Temple and Schur bounds for Fe₃ as a sulfide-bridged linear trimer

Sites 1, 3 are Fe²⁺ (s = 2); site 2 is Fe³⁺ (s = 5/2). H = Σ J Sᵢ·Sⱼ over 3 bonds (model values, cm⁻¹):
J = 150 on 2–3
J = 100 on 1–2
J = 70 on 1–3
Bound E(S), the lowest energy of total spin S, and find the ground state's spin.

Bounds are rounded outwards (lower ones down, upper ones up), and the terms of Schur's sum are rounded up. Errors and differences come from the printed numbers.

With S(…) summing spins, H is H₀ = 150 S₂·S₃ + 100 S₁·S(2,3) plus V = −30 S₁·S₃. If S(2,3) has spin a, H₀ has Kambe's levels ε = 25 a(a+1) + 50 S(S+1) − 1406.25. Also −30 S₁·S₃ ≥ −30×2×2 = −120.

By Weyl, a sector's nth level is at least its nth ε − 120; ρ is this bound for n = 2. Its first Kambe state has ⟨H⟩ = η ≥ E, where each bond of V adds J × projection factors × the dot product of the groups it joins. V's squared elements w to other states follow from 6j symbols, and only nonzero ones are listed. Temple gives E ≥ η − Σw/(ρ − η) if η < ρ. The Schur complement gives E ≥ L if L < ρ and Σ w/(ε − 120 − L) ≤ η − L.

S = 3/2, 4 multiplets: a = 1/2 at ε = −1200, 3/2 at −1125, 5/2 at −1000, 7/2 at −825.
  η = −1200 − 30×(−4/3)×(−3/2) = −1260, and ρ = −1245.
  To a = 3/2 at −1125: w = 30²×7 = 6300
  Temple: E ≥ −1260 − 6300/15 ≥ −1680.0, worse than Weyl's −1320.
  Schur: L = −1332.3 works, as 6300/87.3 ≤ 72.17 ≤ 72.3. Weyl's −1320 is better.

S = 1/2, 2 multiplets: a = 3/2 at ε = −1275, 5/2 at −1150.
  η = −1275 − 30×(2/15)×(−9/2) = −1257, and ρ = −1270.
  To a = 5/2 at −1150: w = 30²×36/25 = 1296
  Temple fails, as η ≥ ρ.
  Schur: L = −1300.1 works, as 1296/30.1 ≤ 43.06 ≤ 43.1.

Diagonalization certifies −1296.863 ≤ E(3/2) ≤ −1296.862. Errors from that upper end, relative to η − E ≈ −1260 + 1296.862 = 36.862, with Schur and Ritz keeping the lowest Kambe states exactly:
  Weyl: ≥ −1320 (63%)
  Temple: ≥ −1680.0 (1039%)
  1 state: ≥ −1332.3 (96.1%), ≤ −1260 (100%)
  2 states: ≥ −1299.2 (6.3%), ≤ −1294.6 (6.1%)
  3 states: ≥ −1296.878 (0.043%), ≤ −1296.840 (0.060%)
Second-order perturbation theory, −1260 − 6300/75 ≈ −1344.0, is too low by 128% of η − E.

For other spins Weyl gives E(5/2) ≥ −1070 from a = 1/2, E(7/2) ≥ −645 from a = 3/2, E(9/2) ≥ −70 from a = 5/2, and no less for the rest. That leaves S = 1/2 and 3/2 open. With every sector diagonalized, E(3/2) ≤ −1296.862 and any other spin has E ≥ −1263.97, so 3/2 is lowest, by at least 32.892 cm⁻¹.